Barta's bound for the Heisenberg model on a 13-site fragment of the square lattice

For 13 spins 1/2, H = Σ Sᵢ·Sⱼ over 16 bonds: 1–2, 1–4, 2–3, 2–5, 3–6, 4–5, 4–7, 5–6, 7–8, 8–9, 8–11, 9–10, 9–12, 10–13, 11–12, 12–13. Bound the lowest energy E with total Sᶻ = 1/2, and the step from E to the lowest energy with Sᶻ = 3/2.

Bounds are rounded outwards (lower ones down, upper ones up) unless marked “about”. Errors and the step's range come from the printed bounds.

Rotating the sublattice {2,4,6,8,10,12} by π about z (Marshall) makes every exchange element −1/2, so E ≥ min Hψ/ψ for any ψ > 0 on the 1716 configurations with 6 spins down. By Lieb–Mattis the ground state has spin (7 − 6)/2 = 1/2, so E is its energy. If a counts antiparallel bonds, ψ = 1 has Hψ/ψ = 4 − a. As a is at most 16 and averages 16×2×6×7/(13×12) = 112/13, −12 ≤ E ≤ −4.615.

Take ψ = tᵃ with t = 1.35. Exchanging an antiparallel bond's spins adds −½t^(the change in a) to the diagonal energy. The worst configuration at each a:
a | configurations | down spins of the worst | Hψ/ψ
16 | 1 | {2,4,6,8,10,12} | −4 − ½(2t⁻² + 10t⁻³ + 4t⁻⁴) ≥ −7.184
15 | 2 | {1,3,5,8,10,12} | −3.5 − ½(2t⁻¹ + 3t⁻² + 7t⁻³ + 3t⁻⁴) ≥ −6.938
14 | 11 | {3,4,5,8,10,12} | −3 − ½(t + 1 + 3t⁻¹ + 2t⁻² + 5t⁻³ + 2t⁻⁴) ≥ −7.152
13 | 30 | {2,4,6,8,9,12} | −2.5 − ½(t³ + t + 3t⁻¹ + t⁻² + 5t⁻³ + 2t⁻⁴) ≥ −7.108
12 | 66 | {2,4,6,8,9,10} | −2 − ½(t⁴ + t² + t + t⁻¹ + t⁻² + 5t⁻³ + 2t⁻⁴) ≥ −7.209
11 | 148 | {3,4,5,10,11,12} | −1.5 − ½(t³ + 2t + 2 + 4t⁻¹ + 2t⁻²) ≥ −7.111
10 | 264 | {3,4,5,8,9,10} | −1 − ½(t⁴ + t² + 2t + 1 + 4t⁻¹ + t⁻²) ≥ −7.178
9 | 376 | {1,2,6,8,9,10} | −0.5 − ½(t⁴ + t³ + t² + 2t + 1 + 2t⁻¹ + t⁻²) ≥ −7.168
8 | 355 | {4,5,6,8,9,10} | −½(2t⁴ + 2t² + 2t + 2t⁻¹) ≥ −7.235
7 | 248 | {1,2,3,8,9,10} | 0.5 − ½(2t⁴ + t³ + 2t² + 2t) ≥ −7.225
6 | 135 | {1,2,3,11,12,13} | 1 − ½(2t⁴ + 2t³ + 2t²) ≥ −6.605
5 | 56 | {1,4,7,8,9,10} | 1.5 − ½(2t⁴ + 2t³ + t²) ≥ −5.194
4 | 16 | {2,3,5,6,10,13} | 2 − ½(t⁴ + 3t³) ≥ −3.352
3 | 6 | {2…7} | 2.5 − ½(t³ + 2t) ≥ −0.081
1 | 2 | {1…6} | 3.5 − ½(t³) ≥ 2.269
So E ≥ −7.235. Raising t worsens the row a = 8, and lowering it a = 16. Numerically, those values of a hold 2.3% and 11% of the true state's weight.

For comparison, H is the sum of the stars of 2 and 3 bonds around {2,4,6,8,10,12}, with the minima −(2 + 2)/4 and −(3 + 2)/4, so E ≥ −2×1 − 4×1.25 = −7.

The eigenvector certifies −6.64770 ≤ E ≤ −6.64769. Barta's and Rayleigh's bounds, each optimized, with parameters counted after symmetry and errors relative to that upper end:
  tᵃ (1 parameter): −7.202 (8.3%) and −6.239 (6.1%)
  a factor per bond and site (14 parameters): −7.020 (5.6%) and −6.324 (4.9%)
  + pairs at distance 2 (23 parameters, 0.2 s): −6.877 (3.4%) and −6.523 (1.9%)
  + all pairs (41 parameters, 0.4 s): −6.802 (2.3%) and −6.6403 (0.11%)
Rayleigh's best t is about 1.504, and at its unrounded value Barta's bound is about −10.1.

With 5 spins down, such functions give [−6.007, −5.753]. So by them alone the step lies between −6.007 + 6.6403 = 0.6333 and −5.753 + 6.802 = 1.049. That sector's eigenvector certifies [−5.77472, −5.77471], and the two eigenvectors narrow the difference to [0.87297, 0.87299].